Testing the pair occupations of four fermion modes

Let pᵢ = ⟨nᵢ⟩ and pᵢⱼ = ⟨nᵢnⱼ⟩, in percent. Does any state, with any mixture of particle numbers, have these values?
  (a) p₁ = 50, p₂ = 45, p₃ = 50, p₄ = 40, p₁₂ = 15, p₁₃ = 25, p₁₄ = 15, p₂₃ = 30, p₂₄ = 0, p₃₄ = 20
  (b) p₁ = 58, p₂ = 38, p₃ = 62, p₄ = 62, p₁₂ = 34, p₁₃ = 32, p₁₄ = 32, p₂₃ = 24, p₂₄ = 30, p₃₄ = 26
  (c) p₁ = 45, p₂ = 55, p₃ = 50, p₄ = 60, p₁₂ = 25, p₁₃ = 15, p₁₄ = 35, p₂₃ = 25, p₂₄ = 15, p₃₄ = 40
  (d) p₁ = 52, p₂ = 50, p₃ = 52, p₄ = 46, p₁₂ = 26, p₁₃ = 26, p₁₄ = 24, p₂₃ = 14, p₂₄ = 14, p₃₄ = 16

(a) A two-body density matrix must obey the N-representability conditions D, G and Q. Their diagonal parts say that a pair's four outcomes have nonnegative probabilities, pᵢⱼ, pᵢ − pᵢⱼ, pⱼ − pᵢⱼ and 100 − pᵢ − pⱼ + pᵢⱼ:
modes | both | first only | second only | neither
1 2 | 15 | 35 | 30 | 20
1 3 | 25 | 25 | 25 | 25
1 4 | 15 | 35 | 25 | 25
2 3 | 30 | 15 | 20 | 35
2 4 | 0 | 45 | 40 | 15
3 4 | 20 | 30 | 20 | 30
For three modes, the unknown ⟨nᵢnⱼnₖ⟩ cancels between opposite outcomes. All three agree with probability 100 − pᵢ − pⱼ − pₖ + pᵢⱼ + pᵢₖ + pⱼₖ (the T1 condition), and i alone differs with pᵢ − pᵢⱼ − pᵢₖ + pⱼₖ (T2):
modes | agree | each alone differs
1 2 3 | 25 | 40, 25, 10
1 2 4 | −5 | 20, 45, 40
1 3 4 | 20 | 30, 20, 30
2 3 4 | 15 | 35, 0, 50

The negative entry for modes 1, 2 and 4 rules them out. In another form, X = n₁ + n₂ + n₄ − 1 is a whole number, so X(X − 1)/2 ≥ 0. As n² = n, its mean in percent would be
  100 − p₁ − p₂ − p₄ + p₁₂ + p₁₄ + p₂₄ = 100 − 50 − 45 − 40 + 15 + 15 = −5,
so no state has these values.

(b) For pairs:
modes | both | first only | second only | neither
1 2 | 34 | 24 | 4 | 38
1 3 | 32 | 26 | 30 | 12
1 4 | 32 | 26 | 30 | 12
2 3 | 24 | 14 | 38 | 24
2 4 | 30 | 8 | 32 | 30
3 4 | 26 | 36 | 36 | 2
For triples:
modes | agree | each alone differs
1 2 3 | 32 | 16, 12, 40
1 2 4 | 38 | 22, 6, 34
1 3 4 | 8 | 20, 36, 36
2 3 4 | 18 | 10, 42, 30

All pass. But X = n₁ − n₂ + n₃ + n₄ − 1 is a whole number, so X(X − 1)/2 ≥ 0. Its mean in percent would be
  100 − p₁ + 2p₂ − p₃ − p₄ − p₁₂ + p₁₃ + p₁₄ − p₂₃ − p₂₄ + p₃₄ = 100 − 58 + 76 − 62 − 62 − 34 + 32 + 32 − 24 − 30 + 26 = −4,
so no state has these values.

(c) For pairs:
modes | both | first only | second only | neither
1 2 | 25 | 20 | 30 | 25
1 3 | 15 | 30 | 35 | 20
1 4 | 35 | 10 | 25 | 30
2 3 | 25 | 30 | 25 | 20
2 4 | 15 | 40 | 45 | 0
3 4 | 40 | 10 | 20 | 30
For triples:
modes | agree | each alone differs
1 2 3 | 15 | 30, 20, 35
1 2 4 | 15 | 0, 50, 35
1 3 4 | 35 | 35, 30, 0
2 3 4 | 15 | 55, 0, 30

All pass, and a mixture of occupations has these values: 25% 0011, 20% 0100, 10% 0110, 20% 1001, 10% 1100, 15% 1111.

(d) For pairs:
modes | both | first only | second only | neither
1 2 | 26 | 26 | 24 | 24
1 3 | 26 | 26 | 26 | 22
1 4 | 24 | 28 | 22 | 26
2 3 | 14 | 36 | 38 | 12
2 4 | 14 | 36 | 32 | 18
3 4 | 16 | 36 | 30 | 18
For triples:
modes | agree | each alone differs
1 2 3 | 12 | 14, 36, 38
1 2 4 | 16 | 16, 34, 34
1 3 4 | 16 | 18, 34, 32
2 3 4 | −4 | 38, 36, 30

The negative entry for modes 2, 3 and 4 rules them out. In another form, X = n₂ + n₃ + n₄ − 1 is a whole number, so X(X − 1)/2 ≥ 0. Its mean in percent would be
  100 − p₂ − p₃ − p₄ + p₂₃ + p₂₄ + p₃₄ = 100 − 50 − 52 − 46 + 14 + 14 + 16 = −4,
so no state has these values.